From DQG towards DQG+T1+T2, one inequality at a time: KrN⁺, (8e, 6o)

The bond length is set to 1.87 Å. H is the Coulomb Hamiltonian of 8 electrons in the 6 natural orbitals of a ¹A₂ CASSCF/def2-SVP solution, with 17 inner orbitals (10 a₁, 1 a₂, 3 b₁, 3 b₂) kept full. This finite model is defined by its integrals in double precision, and its lower bounds say nothing about the continuum.

Orbitals (C2v labels; main atomic weights):
1 (b₁), 2 (b₂): Kr 4pπ
3 (a₁): σ; Kr 4p 55%, N 2p 35%
4 (b₁), 5 (b₂): N 2pπ
6 (a₁): σ*; N 2p 60%, Kr 4p 31%

The determinant Φ with occupations |222200⟩ lies at −2805.4258 hartree. E is H's lowest singlet eigenvalue, in millihartree (mEh) from there, and −E will be called the correlation energy. Starting from the DQG lower bound, how much does each short violated inequality of type T1 or T2 buy?

Energy bounds are rounded outwards (lower ones down, upper ones up). The gaps and percentages that follow come from the printed numbers.

⟨H⟩ is linear in the one- and two-electron density matrices (the moments), so its minimum under conditions that every state obeys is a lower bound, here certified in interval arithmetic. The minimizing moments are called the optimum. With annihilators a, occupations n = a†a and their total N, ⟨B†B⟩ ≥ 0 for any linear combination B of monomials aa (D), a†a† (Q) or a†a (G). For aaa (T1) or a†aa (T2), the three-electron terms cancel in ⟨B†B + BB†⟩ ≥ 0. The moments are spin-invariant, and obey the sum rules ⟨X(N − 8)⟩ = ⟨XS_z⟩ = 0 for X = 1 or a†a.

Full CI (24 ¹A₂ functions) gives a state Ψ with the leading weights |222110⟩ 0.959, |220112⟩ 0.026, |121211⟩ 0.0056, |211121⟩ 0.0056, |112220⟩ 0.00076, |120212⟩ 0.00070 and occupations 1.992, 1.992, 1.933, 1.007, 1.007, 0.068. By symmetry Φ has no weight in it, so the correlation energy here includes a change of configuration. Another singlet has practically the same energy, so an optimum may resemble a mixture of states more than Ψ. Ψ proves E ≤ −71.3894 and is numerically exact, so a lower bound's gap to that is its own slack. DQG gives E ≥ −72.122, a gap of 1.0% of the correlation energy, and DQG+T1+T2 gives E ≥ −71.4641 (0.10%, in 0.3 s). Each step below finds a few monomials that expose a violation in the last optimum, imposes the condition on all their combinations (a small block of its matrix), and minimizes again. Progress is given as a share of the way from DQG to DQG+T1+T2. Moments are uncertified, and those of the DQG optimum include the occupations 1.991, 1.991, 1.932, 1.008, 1.008, 0.070.

Step 1. The optimum violates T1 on orbitals 3 [σ], 4, 5 [N 2pπ] and 6 [σ*]. Take B₁ = a₄↓a₄↑a₃↑, B₂ = a₅↓a₅↑a₃↑ and B₃ = a₆↑a₃↓a₃↑ (braces are anticommutators).
rounded mean of | Ψ | DQG
{B₁†, B₁} = n₃↑n₄↑n₄↓ + (1−n₃↑)(1−n₄↑)(1−n₄↓) = 1 − n₃↑ − n₄↑ − n₄↓ + n₃↑n₄↑ + n₃↑n₄↓ + n₄↑n₄↓ | 0.0038 | 0.2514
{B₂†, B₂} = n₃↑n₅↑n₅↓ + (1−n₃↑)(1−n₅↑)(1−n₅↓) | 0.0038 | 0.2514
{B₃†, B₃} = n₃↑n₃↓n₆↑ + (1−n₃↑)(1−n₃↓)(1−n₆↑) | 0.0005 | 0.0003
{B₁†, B₂} = [n₃↑ + (1−n₃↑)]a†₄↑a†₄↓a₅↓a₅↑ = a†₄↑a†₄↓a₅↓a₅↑ | 0.0000 | −0.2458
{B₁†, B₃} = [n₃↑ + (1−n₃↑)]a†₄↑a†₄↓a₆↑a₃↓ = a†₄↑a†₄↓a₆↑a₃↓ | 0.0004 | 0.0019
{B₂†, B₃} = [n₃↑ + (1−n₃↑)]a†₅↑a†₅↓a₆↑a₃↓ = a†₅↑a†₅↓a₆↑a₃↓ | 0.0004 | 0.0019
For B = B₁ + B₂ − 3B₃, the last column gives ⟨B†B + BB†⟩ = 0.2514 + 0.2514 + 9×0.0003 − 2×0.2458 − 6×0.0019 − 6×0.0019 = −0.0089, against 0.0073 in Ψ. Then E ≥ −72.103, up by 0.019, and 2.9% of the way.

Step 2. The optimum violates T2 on orbitals 3 [σ] and 6 [σ*]. For B = a†₆↓a₆↑a₃↑, {B†, B} = n₃↑n₆↑(1−n₆↓) + (1−n₃↑)(1−n₆↑)n₆↓ = n₆↓ + n₃↑n₆↑ − n₃↑n₆↓ − n₆↑n₆↓ has the mean 0.0001 in Ψ, but −0.0002 in that optimum. Then E ≥ −72.079, up by 0.024, and 6.5% of the way.

Step 3. The optimum violates T2 on orbitals 1 [Kr 4pπ], 3 [σ] and 6 [σ*]. Take B₁ = a†₁↓a₃↑a₁↑ and B₂ = a†₆↓a₆↑a₃↑.
rounded mean of | Ψ | after step 2
{B₁†, B₁} = n₁↑(1−n₁↓)n₃↑ + (1−n₁↑)n₁↓(1−n₃↑) = n₁↓ − n₁↑n₁↓ + n₁↑n₃↑ − n₁↓n₃↑ | 0.00346 | 0.00292
{B₂†, B₂} = n₃↑n₆↑(1−n₆↓) + (1−n₃↑)(1−n₆↑)n₆↓ | 0.00006 | 0.00000
{B₁†, B₂} = −[n₃↑ + (1−n₃↑)]a†₁↑a†₆↓a₆↑a₁↓ = −a†₁↑a†₆↓a₆↑a₁↓ | −0.00027 | −0.00050
In the last column B₂ has a mean square of about zero, which by Cauchy–Schwarz leaves no room for such a cross term. For B = B₁ + 4B₂, ⟨B†B + BB†⟩ = 0.00292 + 16×0.00000 − 8×0.00050 = −0.00108, against 0.00226 in Ψ. Then E ≥ −72.070, up by 0.009, and 7.9% of the way.

Step 4. The optimum violates T2 on orbitals 3 [σ], 4 [N 2pπ] and 6 [σ*]. For B = a†₄↓a₆↑a₃↑, {B†, B} = n₃↑(1−n₄↓)n₆↑ + (1−n₃↑)n₄↓(1−n₆↑) = n₄↓ − n₃↑n₄↓ + n₃↑n₆↑ − n₄↓n₆↑ has the mean 0.0003 in Ψ, but −0.0007 in that optimum. Then E ≥ −72.070, with no visible gain.

Step 5. The optimum violates T2 on orbitals 1 [Kr 4pπ], 3 [σ], 4 [N 2pπ] and 6 [σ*]. Take B₁ = a†₃↓a₃↑a₁↑ and B₂ = a†₄↓a₆↑a₃↑.
rounded mean of | Ψ | after step 4
{B₁†, B₁} = n₁↑n₃↑(1−n₃↓) + (1−n₁↑)(1−n₃↑)n₃↓ = n₃↓ + n₁↑n₃↑ − n₁↑n₃↓ − n₃↑n₃↓ | 0.00547 | 0.00575
{B₂†, B₂} = n₃↑(1−n₄↓)n₆↑ + (1−n₃↑)n₄↓(1−n₆↑) | 0.00030 | 0.00000
{B₁†, B₂} = −[n₃↑ + (1−n₃↑)]a†₁↑a†₄↓a₆↑a₃↓ = −a†₁↑a†₄↓a₆↑a₃↓ | 0.00031 | 0.00113
In the last column B₂ has a mean square of about zero, which by Cauchy–Schwarz leaves no room for such a cross term. For B = B₁ − 4B₂, ⟨B†B + BB†⟩ = 0.00575 + 16×0.00000 − 8×0.00113 = −0.00329, against 0.00779 in Ψ. Then E ≥ −72.070, with no visible gain.

Step 6. The optimum violates T2 on orbitals 1 [Kr 4pπ], 3 [σ], 4 [N 2pπ] and 6 [σ*]. Take B₁ = a†₃↓a₃↑a₁↑, B₂ = a†₆↓a₆↑a₄↑ and B₃ = a†₄↓a₆↑a₃↑, with {B₁†, B₂} = 0.
rounded mean of | Ψ | after step 5
{B₁†, B₁} = n₁↑n₃↑(1−n₃↓) + (1−n₁↑)(1−n₃↑)n₃↓ = n₃↓ + n₁↑n₃↑ − n₁↑n₃↓ − n₃↑n₃↓ | 0.00547 | 0.00575
{B₂†, B₂} = n₄↑n₆↑(1−n₆↓) + (1−n₄↑)(1−n₆↑)n₆↓ | 0.00547 | 0.00556
{B₃†, B₃} = n₃↑(1−n₄↓)n₆↑ + (1−n₃↑)n₄↓(1−n₆↑) | 0.00030 | 0.00022
{B₁†, B₃} = −[n₃↑ + (1−n₃↑)]a†₁↑a†₄↓a₆↑a₃↓ = −a†₁↑a†₄↓a₆↑a₃↓ | 0.00031 | 0.00113
{B₂†, B₃} = −[n₆↑ + (1−n₆↑)]a†₄↑a†₄↓a₆↓a₃↑ = −a†₄↑a†₄↓a₆↓a₃↑ | 0.00044 | 0.00110
For B = B₁ + B₂ − 4B₃, the last column gives ⟨B†B + BB†⟩ = 0.00575 + 0.00556 + 16×0.00022 − 8×0.00113 − 8×0.00110 = −0.00301, against 0.00974 in Ψ. Then E ≥ −72.069, up by 0.001, and 8.1% of the way.

Step 7. The optimum violates T2 on orbitals 2 [Kr 4pπ], 3 [σ], 5 [N 2pπ] and 6 [σ*]. Take B₁ = a†₆↓a₆↑a₅↑, B₂ = a†₅↓a₆↑a₃↑ and B₃ = a†₂↓a₆↑a₃↑.
rounded mean of | Ψ | after step 6
{B₁†, B₁} = n₅↑n₆↑(1−n₆↓) + (1−n₅↑)(1−n₆↑)n₆↓ = n₆↓ + n₅↑n₆↑ − n₅↑n₆↓ − n₆↑n₆↓ | 0.00547 | 0.00546
{B₂†, B₂} = n₃↑(1−n₅↓)n₆↑ + (1−n₃↑)n₅↓(1−n₆↑) | 0.00030 | 0.00030
{B₃†, B₃} = (1−n₂↓)n₃↑n₆↑ + n₂↓(1−n₃↑)(1−n₆↑) | 0.00024 | 0.00024
{B₁†, B₂} = −[n₆↑ + (1−n₆↑)]a†₅↑a†₅↓a₆↓a₃↑ = −a†₅↑a†₅↓a₆↓a₃↑ | 0.00044 | 0.00117
{B₁†, B₃} = [n₆↑ + (1−n₆↑)]a†₂↓a†₅↑a₆↓a₃↑ = a†₂↓a†₅↑a₆↓a₃↑ | −0.00031 | −0.00111
{B₂†, B₃} = −[n₃↑n₆↑ − (1−n₃↑)(1−n₆↑)]a†₂↓a₅↓ = (1 − n₃↑ − n₆↑)a†₂↓a₅↓ | −0.00007 | −0.00001
For B = B₁ − 2B₂ + 2B₃, the last column gives ⟨B†B + BB†⟩ = 0.00546 + 4×0.00030 + 4×0.00024 − 4×0.00117 − 4×0.00111 + 8×0.00001 = −0.00142, against 0.00519 in Ψ. Then E ≥ −72.068, up by 0.001, and 8.2% of the way.

Step 8. The optimum violates T2 on orbitals 1, 2 [Kr 4pπ], 3 [σ] and 6 [σ*]. Take B₁ = a†₁↓a₃↑a₁↑, B₂ = a†₂↓a₃↑a₂↑ and B₃ = a†₆↓a₆↑a₃↑.
rounded mean of | Ψ | after step 7
{B₁†, B₁} = n₁↑(1−n₁↓)n₃↑ + (1−n₁↑)n₁↓(1−n₃↑) = n₁↓ − n₁↑n₁↓ + n₁↑n₃↑ − n₁↓n₃↑ | 0.00346 | 0.00353
{B₂†, B₂} = n₂↑(1−n₂↓)n₃↑ + (1−n₂↑)n₂↓(1−n₃↑) | 0.00346 | 0.00345
{B₃†, B₃} = n₃↑n₆↑(1−n₆↓) + (1−n₃↑)(1−n₆↑)n₆↓ | 0.00006 | 0.00005
{B₁†, B₂} = [n₃↑ + (1−n₃↑)]a†₁↑a†₂↓a₂↑a₁↓ = a†₁↑a†₂↓a₂↑a₁↓ | −0.00056 | −0.00101
{B₁†, B₃} = −[n₃↑ + (1−n₃↑)]a†₁↑a†₆↓a₆↑a₁↓ = −a†₁↑a†₆↓a₆↑a₁↓ | −0.00027 | −0.00043
{B₂†, B₃} = −[n₃↑ + (1−n₃↑)]a†₂↑a†₆↓a₆↑a₂↓ = −a†₂↑a†₆↓a₆↑a₂↓ | −0.00027 | −0.00052
For B = B₁ + B₂ + 4B₃, the last column gives ⟨B†B + BB†⟩ = 0.00353 + 0.00345 + 16×0.00005 − 2×0.00101 − 8×0.00043 − 8×0.00052 = −0.00184, against 0.00244 in Ψ. Then E ≥ −72.051, up by 0.017, and 11% of the way.

Some later steps, taken in the same way:
step | type | the block's lowest eigenvalue | E ≥ | of the way | gap over −E
10 | T2 | −0.00016 | −72.043 | 12% | 0.92%
15 | T2 | −0.000033 | −72.031 | 14% | 0.90%
20 | T2 | −0.000026 | −72.027 | 14% | 0.89%
30 | T2 | −0.000018 | −72.023 | 15% | 0.89%
32 | T2 | −0.000010 | −72.023 | 15% | 0.89%

At step 10, withdrawing the block of step 1, 2, 3, 4, 5, 6, 7 or 8 would cost under 0.001, under 0.001, under 0.001, under 0.001, under 0.001, under 0.001, 0.002 or 0.021 mEh. After step 32 the search finds nothing more to add. After step 32, the whole matrices still have an eigenvalue of −0.0012 in T1 and −0.0018 in T2.